A local energy with a node for a cosh-type well on the line

(a) A particle on the line has H = −d²/dx² + V with V = 4 cosh⁴x + sech²x − 4 sech⁴x (ħ²/2m = 1). E₀ < E₁ < … are its levels among even states. Bound the excited level E₁.
(b) As in (a), with V = 4 cosh⁴x + 4 sech²x − 4 sech⁴x.
(c) As in (a), with V = 4 cosh⁴x + 16 sech²x − 4 sech⁴x.

Bounds are rounded outwards (lower ones down, upper ones up). Gaps and percentages come from the rounded numbers as printed.

(a) Put y = sech²x ∈ (0, 1], so that y′ = −2y tanh x, tanh²x = 1 − y and V = 4/y² + y − 4y².

Let ξ = P exp(−∫W dx) have one node in x > 0. States that vanish at ξ's node form a subspace of codimension one, on which Barta's argument works on each side, so E₁ ≥ inf U with U = Hξ/ξ = V + W′ − W² + (2WP′ − P″)/P. W is chosen to cancel the pole, and primes mean d/dx.

Take P = y − 9/10 and W = (7/2) tanh x. Then
  2WP′ − P″ = 20y² − 18y = 20y(y − 9/10)
  V + W′ − W² = 4/y² − 49/4 + 67y/4 − 4y²
  U = 4/y² − 49/4 + 147y/4 − 4y²
  y²(U − 96/5) = 4 − 629y²/20 + 147y³/4 − 4y⁴ = (y − 5/8)²[y(127/4 − 4y) + 49/5] + (11/64 − 39y/256) ≥ 0
so E₁ ≥ 96/5 = 19.2.

Upper bound. The eigenvalues of H on any two-dimensional subspace, its Ritz values, lie above E₀ and E₁ in turn. Take φ = sech⁵x and the orthogonal χ = (y − 10/11)φ. Matrix elements are taken as (g, Hh) = ∫(g′h′ + Vgh). Averaging over the normalized φ², ⟨yⁿ⁺¹⟩/⟨yⁿ⟩ = 2(n + 5)/(2n + 11), so ⟨1/y²⟩ = 21/16, ⟨1/y⟩ = 9/8, ⟨y⟩ = 10/11, ⟨y²⟩ = 120/143, ⟨y³⟩ = 112/143 and ⟨y⁴⟩ = 1792/2431. Then
  (φ, Hφ) = ⟨4/y² + 25 − 24y − 4y²⟩ = 21/4 + 25 − 240/11 − 480/143 = 2903/572
  (φ, Hχ) = ⟨−40/(11y²) + 4/y − 250/11 + 625y/11 − 334y²/11 − 4y³⟩ = −105/22 + 9/2 − 250/11 + 6250/121 − 40080/1573 − 448/143 = 63/1573
  (χ, Hχ) = ⟨400/(121y²) − 80/(11y) + 2984/121 − 10100y/121 + 13009y²/121 − 448y³/11 − 4y⁴⟩ = 525/121 − 90/11 + 2984/121 − 101000/1331 + 1561080/17303 − 50176/1573 − 7168/2431 = 90809/294151
  ‖χ‖² = ⟨100/121 − 20y/11 + y²⟩ = 100/121 − 200/121 + 120/143 = 20/1573
The Ritz values solve (E − 2903/572)(E − 90809/3740) = 3969/31460, so E₀ ≤ 16219/1105 − √((466881/48620)² + 3969/31460) < 5.1 and E₁ ≤ 16219/1105 + √((466881/48620)² + 3969/31460) < 24.3.

So 19.2 ≤ E₁ ≤ 24.3, a gap of 28% of the spacing E₁ − E₀ (18.2). Numerically (uncertified) E₁ ≈ 23.23. On the same scale the lower bound misses it by 22%, and the upper by 5.9%.

(b) Put y = sech²x ∈ (0, 1], so that y′ = −2y tanh x, tanh²x = 1 − y and V = 4/y² + 4y − 4y².

Take P = y − 9/10 and W = (7/2) tanh x. Then
  2WP′ − P″ = 20y² − 18y = 20y(y − 9/10)
  V + W′ − W² = 4/y² − 49/4 + 79y/4 − 4y²
  U = 4/y² − 49/4 + 159y/4 − 4y²
  y²(U − 21) = 4 − 133y²/4 + 159y³/4 − 4y⁴ = y(y − 5/8)²(139/4 − 4y) + (47/4)(y − 7/12)² + 1/576 + 103y/768 ≥ 0
so E₁ ≥ 21.

Upper bound. Take φ = sech⁵x and the orthogonal χ = (y − 10/11)φ. Averaging over the normalized φ², ⟨yⁿ⁺¹⟩/⟨yⁿ⟩ = 2(n + 5)/(2n + 11), so ⟨1/y²⟩ = 21/16, ⟨1/y⟩ = 9/8, ⟨y⟩ = 10/11, ⟨y²⟩ = 120/143, ⟨y³⟩ = 112/143 and ⟨y⁴⟩ = 1792/2431. Then
  (φ, Hφ) = ⟨4/y² + 25 − 21y − 4y²⟩ = 21/4 + 25 − 210/11 − 480/143 = 4463/572
  (φ, Hχ) = ⟨−40/(11y²) + 4/y − 250/11 + 595y/11 − 301y²/11 − 4y³⟩ = −105/22 + 9/2 − 250/11 + 5950/121 − 36120/1573 − 448/143 = 123/1573
  (χ, Hχ) = ⟨400/(121y²) − 80/(11y) + 2984/121 − 9800y/121 + 12349y²/121 − 415y³/11 − 4y⁴⟩ = 525/121 − 90/11 + 2984/121 − 98000/1331 + 1481880/17303 − 46480/1573 − 7168/2431 = 98561/294151
  ‖χ‖² = ⟨100/121 − 20y/11 + y²⟩ = 100/121 − 200/121 + 120/143 = 20/1573
The Ritz values solve (E − 4463/572)(E − 98561/3740) = 15129/31460, so E₀ ≤ 18871/1105 − √((450969/48620)² + 15129/31460) < 7.8 and E₁ ≤ 18871/1105 + √((450969/48620)² + 15129/31460) < 26.4.

So 21.0 ≤ E₁ ≤ 26.4, a gap of 31% of the spacing E₁ − E₀ (17.6). Numerically (uncertified) E₁ ≈ 25.28. On the same scale the lower bound misses it by 24%, and the upper by 6.4%.

(c) Put y = sech²x ∈ (0, 1], so that y′ = −2y tanh x, tanh²x = 1 − y and V = 4/y² + 16y − 4y².

Take P = y − 13/15 and W = (39/(20y)) tanh x. Then
  2WP′ − P″ = −39/5 + 19y/5 + 6y² = (9 + 6y)(y − 13/15)
  V + W′ − W² = 79/(400y²) + 3081/(400y) − 39/20 + 16y − 4y²
  U = 79/(400y²) + 3081/(400y) + 141/20 + 22y − 4y²
  y²(U − 159/5) = 79/400 + 3081y/400 − 99y²/4 + 22y³ − 4y⁴ = (y − 7/10)²[y(82/5 − 4y) + 17/100] + (571/5000 − 191y/2000) ≥ 0
so E₁ ≥ 159/5 = 31.8.

Upper bound. Take φ = sech⁵x and the orthogonal χ = (y − 10/11)φ. Averaging over the normalized φ², ⟨yⁿ⁺¹⟩/⟨yⁿ⟩ = 2(n + 5)/(2n + 11), so ⟨1/y²⟩ = 21/16, ⟨1/y⟩ = 9/8, ⟨y⟩ = 10/11, ⟨y²⟩ = 120/143, ⟨y³⟩ = 112/143 and ⟨y⁴⟩ = 1792/2431. Then
  (φ, Hφ) = ⟨4/y² + 25 − 9y − 4y²⟩ = 21/4 + 25 − 90/11 − 480/143 = 973/52
  (φ, Hχ) = ⟨−40/(11y²) + 4/y − 250/11 + 475y/11 − 169y²/11 − 4y³⟩ = −105/22 + 9/2 − 250/11 + 4750/121 − 1560/121 − 448/143 = 3/13
  (χ, Hχ) = ⟨400/(121y²) − 80/(11y) + 2984/121 − 8600y/121 + 9709y²/121 − 283y³/11 − 4y⁴⟩ = 525/121 − 90/11 + 2984/121 − 86000/1331 + 1165080/17303 − 31696/1573 − 7168/2431 = 11779/26741
  ‖χ‖² = ⟨100/121 − 20y/11 + y²⟩ = 100/121 − 200/121 + 120/143 = 20/1573
The Ritz values solve (E − 973/52)(E − 11779/340) = 1089/260, so E₀ ≤ 29479/1105 − √((35211/4420)² + 1089/260) < 18.5 and E₁ ≤ 29479/1105 + √((35211/4420)² + 1089/260) < 35.0.

So 31.8 ≤ E₁ ≤ 35.0, a gap of 21% of the spacing E₁ − E₀ (15.0). Numerically (uncertified) E₁ ≈ 33.40. On the same scale the lower bound misses it by 11%, and the upper by 11%.